Choosing N-representability conditions beyond P, Q and G: 6 electrons in 5 orbitals of the molecule O=NCO with its N–C–O4–H7 dihedral at 150°

The molecule CH₃NO₂ (SMILES O=NCO, with its heavy atoms numbered from the left), turned about its C–O4 bond so that the dihedral N–C–O4–H7 is 150° (from 0°). Bond lengths in Å: C–O4 1.38; O4–H7 0.98. We keep 6 electrons in 5 localized RHF/6-31G orbitals, and freeze the other 26. Filled in the mean field: 1 = σ(C–O4), 2 = σ(O4–H7), 3 = p(O4). Empty: 4 = σ*(O4–H7), 5 = σ*(C–O4).

H = Σ h_pq E_pq + ½ Σ (pq|rs)(E_pq E_rs − δ_qr E_ps), where E_pq = a_p†a_q + b_p†b_q, and a and b annihilate up and down electrons. Our bounds are for this finite model, defined by these rounded integrals, with h_pq = h_qp, (pq|rs) = (qp|rs) = (rs|pq) and all others zero. Repulsion integrals under 4 were replaced by their mean field. All energies are in millihartree.
h11 = −4104, h22 = −4097, h33 = −3732, h44 = −2736, h55 = −2724, h12 = −330, h13 = −3, h14 = −10, h15 = 664, h24 = −651, h25 = 68, h45 = −20
(11|11) = 809, (11|22) = 554, (11|33) = 631, (11|44) = 482, (11|55) = 697, (22|22) = 825, (22|33) = 638, (22|44) = 703, (22|55) = 495, (33|33) = 762, (33|44) = 547, (33|55) = 555, (44|44) = 675, (44|55) = 435, (55|55) = 667
(12|12) = 33, (13|13) = 54, (14|14) = 22, (15|15) = 181, (23|23) = 55, (24|24) = 184, (25|25) = 23, (34|34) = 24, (35|35) = 25, (45|45) = 16
(11|12) = 38, (11|14) = −4, (11|15) = −88, (11|24) = 139, (11|25) = −35, (11|45) = 12, (22|12) = 37, (22|14) = 26, (22|15) = −144, (22|24) = 87, (22|25) = −11, (22|45) = 7, (33|12) = 26, (33|14) = −7, (33|15) = −170, (33|24) = 169, (33|25) = −6, (33|45) = 20, (44|12) = 17, (44|14) = 19, (44|15) = −120, (44|24) = 13, (44|45) = 11, (55|12) = 22, (55|14) = −5, (55|15) = −29, (55|24) = 121, (55|25) = −26, (55|45) = 15
(12|14) = 21, (12|15) = −15, (12|24) = 15, (12|25) = −23, (12|45) = −17, (13|23) = 27, (13|34) = 10, (13|35) = −29, (14|24) = −12, (14|25) = −16, (14|45) = −16, (15|24) = −71, (15|25) = −4, (15|45) = −7, (23|34) = 29, (23|35) = −12, (24|25) = −4, (24|45) = 9, (25|45) = 16, (34|35) = −6

How cheaply can we bound the energy E of the lowest singlet to within 0.3? The variational 2-RDM (two-electron reduced density matrix) lower bound, or bootstrap, is a semidefinite program. Its unknowns are the one- and two-body moments (expectation values), and it minimizes ⟨H⟩ under conditions that the true state meets. The moments that it finds, the minimizer, need not be those of any state. They can be taken real, and averaged over spin rotations. We start with the sum rules ⟨N⟩ = 6, ⟨E_pq N⟩ = 6⟨E_pq⟩ and ⟨S²⟩ = 0, and with ⟨O†O⟩ ≥ 0 for every O that removes two electrons (the P condition), adds two (Q) or moves one (G). At each step we try further conditions, going on to larger ones, up to a limit, if none gains much. We shortlist them by their results, and from that list keep the cheapest that meets the target, or else the cheapest that gains at least nine tenths as much as the best.

For orbital 1, say, α1 = a1†a1, β1 = b1†b1, α1′ = 1 − α1, n1 = E11, m1 = 2 − n1, S1 is its spin, and z1 and s1 project on zero and single occupation. A configuration lists the number of electrons in each orbital. The upper bound comes from a truncated configuration-interaction (CI) trial state, here CI in the configurations 22200, 20220, 02202, 11211, 11220, 22002, 22020, 11202, 21210, 02220, 20202 and 00222, at −14501.323. Its main configurations, with their weights rounded down, are 22200 98.1%, 20220 0.82%, 02202 0.66%, 11211 0.21%, 11220 0.04%. We build several such states with the help of full CI, which is affordable here, and pick one with a small error. Full CI also guides the search, by showing how much is left to gain. Numbers are computed in floating point unless they are called proved. Proved bounds are rounded outwards. Unproved energies and gains can be off by 1 in their last digit, as we round them so that they add up. Working uses the printed numbers, an expectation value given without working uses the unrounded moments, and a 0 may be a small number rounded.

Step 1. P, Q and G give −14502.432, which leaves a gap of 1.109. We show a few of the moments, rounded, in units of 10⁻⁴. We mostly pick ones that differ a lot from the trial state's, or that a test below depends on.
moment | meaning | trial state | minimizer
m1n5 | holes in σ(C–O4) times electrons in σ*(C–O4) | 295 | 312
m2n5 | holes in σ(O4–H7) times electrons in σ*(C–O4) | 32 | 58
n4n5 | electrons in σ*(O4–H7) times electrons in σ*(C–O4) | 25 | 67
E42² | a pair from σ(O4–H7) to σ*(O4–H7) | −1814 | −1859
E51² | a pair from σ(C–O4) to σ*(C–O4) | −1634 | −1678
E21E54 | electrons from σ(C–O4) to σ(O4–H7) and from σ*(O4–H7) to σ*(C–O4) | 125 | 145
E52E14 | electrons from σ(O4–H7) to σ*(C–O4) and from σ*(O4–H7) to σ(C–O4) | 3 | 16
Against the trial state, the minimizer changes the terms of H that move no electrons by +1.41. Among the others, it saves most on moving a pair from σ(O4–H7) to σ*(O4–H7) (−0.83), then a pair from σ(C–O4) to σ*(C–O4) (−0.80), then two electrons from σ(C–O4) and σ(O4–H7) to σ*(O4–H7) and σ*(C–O4) (−0.41).
With K = n4 + n5 electrons excited, ⟨K(K − 1)⟩/⟨K⟩ would be 1 for double excitations alone. It is 1.01 in the trial state and 1.24 in the minimizer, whose excitations come in larger bunches.

Erdahl's T1 condition is ⟨O†O + OO†⟩ ≥ 0 for any sum O of products of three annihilators. The three-body terms cancel. T2 is like T1, but for products of a creator followed by two annihilators. The negative eigenvalues of the whole T1 matrix, over spin orbitals, add up to −128 in those units, with most weight on products of the orbitals 125 (15%), 124 (13%), 245 (11%) and 145 (11%). Those of T2 add up to −741, led by 4†15 (7%), 5†24 (6%), 1†24 (5%) and 2†15 (5%).

To find the numbered tests, we scan thousands of simple inequalities at the minimizer, and pick a few that it breaks, favouring short ones with a large estimated gain. For contrast, we sometimes add one that it meets.

(1) Let T = S1 + S3 + S5, the spin of σ(C–O4), p(O4) and σ*(C–O4), and X = s1 − s3 − s5. If just 1 is singly occupied, X = 1 and a spin is left over, so T² ≥ ¾. Otherwise X ≤ 0. So T² ≥ ¾X.
⟨T² − ¾X⟩ = ⟨(3/2) s3 + (3/2) s5 + 2 S1·S3 + 2 S1·S5 + 2 S3·S5⟩ = (3/2)(0) + (3/2)(19) + 2(1) + 2(−13) + 2(−1) = 2.5, so it holds. The trial state gives 5.8.

(2) This tests the amplitude for moving two electrons from σ(O4–H7) and σ*(O4–H7) to σ(C–O4) and σ*(C–O4) with the T1 operators u = a1b1a5, v = a1a2b4 and w = a3b3a5, writing (u,v) for ⟨u†v + vu†⟩.
(u,u) = ⟨α1β1α5 + α1′β1′α5′⟩ = ⟨½ n5 + z1 − ½ m1n5⟩ = ½(173) + 73 − ½(312) = 3.5
(v,v) = ⟨α1α2β4 + α1′α2′β4′⟩ = ⟨½ n4 + ¼ m1m2 − ¼ m1n4 − ¼ m2n4 + ⅓ S1·S2 − ⅓ S1·S4 − ⅓ S2·S4⟩ = ½(212) + ¼(49) − ¼(62) − ¼(383) + ⅓(−9) − ⅓(4) − ⅓(−14) ≈ 7.3
(w,w) = ⟨α3β3α5 + α3′β3′α5′⟩ = ⟨½ n5 + z3 − ½ m3n5⟩ = ½(173) + 7 − ½(25) = 81
(u,v) = ⟨−a5†b1†b4a2⟩ = ⟨−⅙ E12E54 − ⅓ E52E14⟩ = −⅙(20) − ⅓(16) ≈ −8.7
(u,w) = ⟨a3†b3†b1a1⟩ = ⟨½ E31²⟩ = ½(34) = 17
(v,w) = 0
For O = 4u + 3v − w, (O,O) = 16(3.5) + 9(7.3) + 81 + 24(−8.7) − 8(17) − 6(0) ≈ −142, which is impossible. The trial state gives 39.

(3) This tests the amplitude for moving two electrons from σ(C–O4) and σ*(O4–H7) to σ(O4–H7) and σ*(C–O4) with the T2 operators u = E45a1, v = E21a1 and w = E54a1.
(u,u) = ⟨n5 + ½ m1n4 − ½ m1n5 − ½ n4n5 − 2 S4·S5⟩ = 173 + ½(62) − ½(312) − ½(67) − 2(−6) = 26.5
(v,v) = ⟨½ m2 + z1 − ½ m1m2⟩ = ½(202) + 73 − ½(49) = 149.5
(w,w) = ⟨n4 − ½ m1n4 + ½ m1n5 − ½ n4n5 − 2 S4·S5⟩ = 212 − ½(62) + ½(312) − ½(67) − 2(−6) = 315.5
(u,v) = ⟨½ E21E54⟩ = ½(145) = 72.5
(u,w) = ⟨E54²⟩ = 44
(v,w) = ⟨½ E12E54⟩ = ½(20) = 10
For O = 8u − 4v − w, (O,O) = 64(26.5) + 16(149.5) + 315.5 − 64(72.5) − 16(44) + 8(10) = −860.5, which is impossible. The trial state gives 707.

Braces limit O to some orbitals. Three sets in braces give the orbitals for each of O's three factors. Doublet or quartet limits O to that spin.
A condition's cost is its number of Lagrange multipliers: one for an equation or inequality, and r(r + 1)/2 for each spin block with r rows, which makes 1000 for P, Q and G. Its least eigenvalue is that of its matrix at the current minimizer, in the moments' units, with a row for each distinct product of operators. Its gain is the rise in the bound when we add it and solve again.
To search for good orbitals for a type of condition, we estimate the gains of many choices, solve with up to three of the most promising, and list the best. Other candidates may just take the orbitals of a numbered test. In all we solve with 15 conditions, and list 7.
condition | cost | least eigenvalue | gain
(3) with any coefficients | 6 | −11 | 0.052
(2) with any coefficients | 6 | −5.8 | 0.049
T1 on {1,2}{4,5}{4,5} | 39 | −6.1 | 0.104
quartet T2 on {1,2,4} | 45 | −1.4 | 0.071
quartet T2 on {4,5}†{1,2,4}{2,4,5} | 78 | −8.0 | 0.446
doublet T1 on {1,2}{4,5}{1,2,4} | 105 | −8.9 | 0.113
T2 on {1,5}†{2,4}{2,4,5} | 157 | −11 | 0.178
We keep quartet T2 on {4,5}†{1,2,4}{2,4,5}, and the gap falls to 0.663.

Step 2. The unit is now 10⁻⁵.
moment | meaning | trial state | minimizer
m3 | holes in p(O4) | 75 | 149
z3 | p(O4) empty | 38 | 70
m2n4 | holes in σ(O4–H7) times electrons in σ*(O4–H7) | 3650 | 3754
n4n5 | electrons in σ*(O4–H7) times electrons in σ*(C–O4) | 246 | 526
E51² | a pair from σ(C–O4) to σ*(C–O4) | −16338 | −16600

The negative eigenvalues of T1 add up to −459, led by 245 (14%), 145 (12%), 155 (11%) and 244 (11%). Those of T2 add up to −3276, led by 1†24 (6%), 2†15 (6%), 2†12 (5%) and 2†25 (5%).

(4) This tests the amplitude for moving a pair from σ(O4–H7) to p(O4) with the T1 operators u = a2b2a4, v = a1a2b5 and w = a3b3a4.
(u,u) = ⟨α2β2α4 + α2′β2′α4′⟩ = ⟨½ n4 + z2 − ½ m2n4⟩ = ½(2116) + 862 − ½(3754) = 43
(v,v) = ⟨α1α2β5 + α1′α2′β5′⟩ = ⟨½ n5 + ¼ m1m2 − ¼ m1n5 − ¼ m2n5 + ⅓ S1·S2 − ⅓ S1·S5 − ⅓ S2·S5⟩ = ½(1750) + ¼(469) − ¼(3088) − ¼(501) + ⅓(−154) − ⅓(−137) − ⅓(70) = 66
(w,w) = ⟨α3β3α4 + α3′β3′α4′⟩ = ⟨½ n4 + z3 − ½ m3n4⟩ = ½(2116) + 70 − ½(197) = 1029.5
(u,v) = ⟨a1†b5†b2a4⟩ = ⟨⅙ E12E54 + ⅓ E52E14⟩ = ⅙(133) + ⅓(61) = 42.5
(u,w) = ⟨a3†b3†b2a2⟩ = ⟨½ E32²⟩ = ½(352) = 176
(v,w) = 0
For O = 6u − 3v − w, (O,O) = 36(43) + 9(66) + 1029.5 − 36(42.5) − 12(176) + 6(0) = −470.5, which is impossible. The trial state gives 233. Mixing in 470.5/703.5 ≈ 67% of the trial state would repair it, so alone it can close at most that much of the gap.

(5) The spin of p(O4) can't pair fully with σ*(O4–H7) and σ*(C–O4) at once. They have spin j ≤ 1, and its product with a spin ½ is at least −(j + 1)/2. So S3·(S4 + S5) ≥ −s3.
⟨s3 + S3·S4 + S3·S5⟩ = 9 + (−13) + (−14) = −18, which is impossible. The trial state gives 0.

(6) The spin of σ(O4–H7) can couple to p(O4) only while that holds one electron, and S2·S3 is −¾ in a singlet and ¼ in a triplet. So S2·S3 ≤ ¼ s3.
⟨¼ s3 − S2·S3⟩ = ¼(9) − 11 = −8.75, which is impossible. The trial state gives 0.

We can ask that a few orbitals have a positive reduced density matrix, with only the electron numbers and spins that the other orbitals can complete. Its higher moments are new unknowns, shared with any other condition on those orbitals. A density matrix has a row for each allowed state. Higher moments are chosen to make the least eigenvalue as large as possible, even where kept conditions share them.
We solve with 18 conditions, and list 11.
condition | cost | least eigenvalue | gain
(4) alone | 1 | – | 0.008
(6) alone | 1 | – | 0.008
(4) with any coefficients | 6 | −10 | 0.008
density matrix of {2,3} | 15 | −4.4 | 0.008
T1 on {1,2,5} | 37 | −7.0 | 0.002
quartet T2 on {1,2,4} | 45 | −33 | 0.089
density matrix of {3,4,5} | 91 | −1.8 | 0.019
T2 on {2,4}†{2}{1,4,5} | 99 | −25 | 0.047
density matrices of all pairs | 150 | −4.8 | 0.015
doublet T1 on {1,2,4}{1,2,4}{2,4,5} | 153 | −36 | 0.090
T1 on {1,2,4}{1,2,4}{2,4,5} | 163 | −36 | 0.090
The last addition has raised the gain of quartet T2 on {1,2,4} from 0.071 to 0.089. We keep quartet T2 on {1,2,4}, and the gap falls to 0.574.

Step 3. The unit is now 10⁻⁴.
moment | meaning | trial state | minimizer
m3 | holes in p(O4) | 8 | 15
m3n4 | holes in p(O4) times electrons in σ*(O4–H7) | 7 | 19
n4n5 | electrons in σ*(O4–H7) times electrons in σ*(C–O4) | 25 | 45
E51² | a pair from σ(C–O4) to σ*(C–O4) | −1634 | −1654
E51E42 | electrons from σ(C–O4) to σ*(C–O4) and from σ(O4–H7) to σ*(O4–H7) | 862 | 886

The negative eigenvalues of T1 add up to −36, led by 155 (15%), 244 (14%), 224 (11%) and 245 (9%). Those of T2 add up to −256, led by 2†15 (7%), 1†24 (6%), 5†24 (5%) and 4†15 (5%).

T2′ extends T2 by letting each of its two squares add its own single annihilators, on any of the same orbitals, to O.
We solve with 18 conditions, and list 8.
condition | cost | least eigenvalue | gain
T1 on {1,2,5} | 37 | −0.02 | 0.000
quartet T2 on {1,2,5} | 45 | −2.0 | 0.040
T2 on {1,2}†{1}{4,5} | 46 | −0.83 | 0.008
T1 on {1,4}{2,5}{1,2,4,5} | 146 | −3.0 | 0.081
quartet T2 on {1,2,4}†{1,4,5}{2,4,5} | 171 | −3.2 | 0.234
T1 on {1,2,3,5} | 220 | −2.5 | 0.093
density matrices of {1,2,4}, {1,2,5} and {2,3,5} | 273 | −0.24 | 0.133
T2′ on {1,2}†{1,2}{4,5} | 336 | −3.8 | 0.149
We keep quartet T2 on {1,2,4}†{1,4,5}{2,4,5}, and the gap falls to 0.340.

Step 4. The unit is now 10⁻⁵.
moment | meaning | trial state | minimizer
m3 | holes in p(O4) | 75 | 111
m3n4 | holes in p(O4) times electrons in σ*(O4–H7) | 75 | 133
m3n5 | holes in p(O4) times electrons in σ*(C–O4) | 76 | 141
E42² | a pair from σ(O4–H7) to σ*(O4–H7) | −18142 | −18244
E51E42 | electrons from σ(C–O4) to σ*(C–O4) and from σ(O4–H7) to σ*(O4–H7) | 8619 | 8821
Against the trial state, the minimizer changes the terms of H that move no electrons by +0.75. Among the others, it saves most on moving two electrons from σ(C–O4) and σ(O4–H7) to σ*(O4–H7) and σ*(C–O4) (−0.35), then a pair from σ(O4–H7) to σ*(O4–H7) (−0.19), then an electron from σ(C–O4) to σ*(C–O4) (−0.16).

The negative eigenvalues of T1 add up to −108, led by 155 (18%), 344 (13%), 355 (12%) and 244 (10%). Those of T2 add up to −940, led by 3†12 (8%), 1†34 (7%), 2†35 (6%) and 5†24 (5%).

We solve with 9 conditions, and list 5.
condition | cost | least eigenvalue | gain
quartet T2 on {1,2,5} | 45 | −5.2 | 0.017
quartet T2 on {2,4,5}†{1,4,5}{2,4,5} | 171 | −9.7 | 0.051
T1 on {1,2,3,5} | 220 | −8.6 | 0.013
doublet T1 on {2,3}{4,5}{1,2,3,4,5} | 300 | −4.7 | 0.003
T1 on {2,3}{4,5}{1,2,3,4,5} | 336 | −4.7 | 0.003
We keep quartet T2 on {2,4,5}†{1,4,5}{2,4,5}, and the gap falls to 0.289.

These four additions cost 465, and meet the target. Leaving out each addition in turn would lose 0.000, 0.000, 0.059 and 0.051. So quartet T2 on {4,5}†{1,2,4}{2,4,5}, the costliest that the target can spare, could now be dropped, which would save 78 and leave a gap of 0.289. For comparison, P, Q and G would leave 0.340 with all of T1 at a cost of 875, or 0.164 with all of T2′ at a cost of 10455.

For the conditions that we kept, the Lagrange multipliers write H as a constant plus terms with nonnegative expectation values (a sum-of-squares certificate, too long to print). Rounding them and the trial state, checking in exact arithmetic and rounding the result outwards proves −14501.612 ≤ E ≤ −14501.323.
Evaluating the certificate in the trial state shows where the remaining gap is, rounded so as to add up: 0.012 in P, 0.112 in Q, 0.107 in G, 0.028 in quartet T2 on {1,2,4}†{1,4,5}{2,4,5} and 0.030 in quartet T2 on {2,4,5}†{1,4,5}{2,4,5}. The other conditions have under 0.001 each. Full CI gives −14501.486, so 0.163 of the gap is the trial state's own error.